Spectral gap of a quantum graph with 13 vertices and 18 wires

The wires are AB, AC, AF, BC, BI, CE, DF, DH, EL, FI, GH, GM, HK of length 1; BD, EK, FG, IJ, IK of length 3. The Hamiltonian is −d²/dx², with ψ continuous and outgoing slopes that add up to zero at each vertex, so λ₁ = 0. Bound the gap λ₂. Does an extra wire raise it or lower it?

Bounds are rounded outwards (lower ones down, upper ones up). Percentages and ratios come from the printed bounds.

Cutting EL, GM or IJ disconnects the graph, so rearrangement compares it only with an interval of the same length 28 (Nicaise): λ₂ ≥ π²/784 ≥ 0.0125.

From above, take ψ linear on each wire, with A = 0, B = 1, C = 0, D = −1, E = −2, F = 0, G = −3, H = −2, I = 3, J = 12, K = −2, L = −2, M = −4.

wire | ℓ | ∫ψ′² | ∫ψ | ∫ψ²
AB | 1 | 1 | 1/2 | 1/3
AC | 1 | 0 | 0 | 0
AF | 1 | 0 | 0 | 0
BC | 1 | 1 | 1/2 | 1/3
BD | 3 | 4/3 | 0 | 1
BI | 1 | 4 | 2 | 13/3
CE | 1 | 4 | −1 | 4/3
DF | 1 | 1 | −1/2 | 1/3
DH | 1 | 1 | −3/2 | 7/3
EK | 3 | 0 | −6 | 12
EL | 1 | 0 | −2 | 4
FG | 3 | 3 | −9/2 | 9
FI | 1 | 9 | 3/2 | 3
GH | 1 | 1 | −5/2 | 19/3
GM | 1 | 1 | −7/2 | 37/3
HK | 1 | 0 | −2 | 4
IJ | 3 | 27 | 45/2 | 189
IK | 3 | 25/3 | 3/2 | 7
all | 28 | 188/3 | 5 | 770/3

With its mean removed, λ₂ ≤ (188/3)/(770/3 − 5²/28) = 5264/21485 ≤ 0.2451.

On all such functions, ∫ψ′² − 0.21∫ψ² has the diagonal (2.79, 2.913, 2.79, 1.983, 1.983, 2.913, 1.983, 2.79, 2.107, 0.1233, 1.177, 0.93, 0.93) and the off-diagonals −1.035 for ℓ = 1 and −0.4383 for ℓ = 3. Of its pivots 2.79, 2.53, 1.61, 1.87, 1.30, 1.31, 1.84, 0.968, −3.45, 0.179, 0.935, 0.245, 0.190, one is negative, so these functions' gap exceeds 0.21. The rest of a general ψ vanishes at the vertices, adds its energy without a cross term, and costs at least π²/9. By Cauchy–Schwarz, 1/λ₂ ≤ 1/0.21 + 9/π², so λ₂ ≥ 0.1762. Dividing the wires into equal elements, the same two arguments give:

length | nodes | lower | upper | width/upper | time
1 | 23 | 0.2071 | 0.2117 | 2.2% | 3 ms
1/2 | 51 | 0.2077 | 0.2089 | 0.57% | 4 ms
1/4 | 107 | 0.20793 | 0.20821 | 0.13% | 10 ms
1/8 | 219 | 0.207968 | 0.208037 | 0.033% | 30 ms

On a wire of length ℓ, a solution of energy k² is fixed by its end values, which allows an exact count. The number of levels below k² is Σ⌊kℓ/π⌋ plus the number of negative Gaussian pivots of the vertex matrix with diagonal Σ cot kℓ and off-diagonals −1/sin kℓ.

Here every kℓ is below π, so only the pivots count.

k | pivots, A to M | count
0.45604 | 6.12, 5.48, 3.50, 4.00, 2.78, 2.66, 3.89, 1.72, −12.2, 0.291, 1.52, 0.246, 0.00047 | 1
0.45605 | 6.12, 5.48, 3.50, 4.00, 2.78, 2.66, 3.89, 1.72, −12.2, 0.291, 1.52, 0.246, −7.3×10⁻⁵ | 2

The count alone gives 0.2079724 ≤ λ₂ ≤ 0.2079817, and its lower bound is 17 times the first one.

An extra wire adds both a connection and some length. The same count is repeated for four of the 78 pairs of vertices, starting where the trial ψ differs most.

added | ℓ | trial ψ at its vertices | new λ₂ ≥ | new λ₂ ≤ | change of midpoint
JM | 1 | 12, −4 | 0.23137 | 0.23138 | +11%
JM | 3 | 12, −4 | 0.16801 | 0.16802 | −19%
JM | 8 | 12, −4 | 0.078820 | 0.078821 | −62%
DI | 1 | −1, 3 | 0.22536 | 0.22537 | +8.4%
DI | 3 | −1, 3 | 0.21498 | 0.21499 | +3.4%
DI | 8 | −1, 3 | 0.15221 | 0.15222 | −27%
CL | 1 | 0, −2 | 0.20943 | 0.20944 | +0.70%
CL | 3 | 0, −2 | 0.19234 | 0.19235 | −7.5%
CL | 8 | 0, −2 | 0.094277 | 0.094278 | −55%
GK | 1 | −3, −2 | 0.20484 | 0.20485 | −1.5%
GK | 3 | −3, −2 | 0.19119 | 0.19120 | −8.1%
GK | 8 | −3, −2 | 0.11491 | 0.11492 | −45%

Among these, the largest rise is 11%, for JM of length 1, and the largest fall is 62%, for JM of length 8.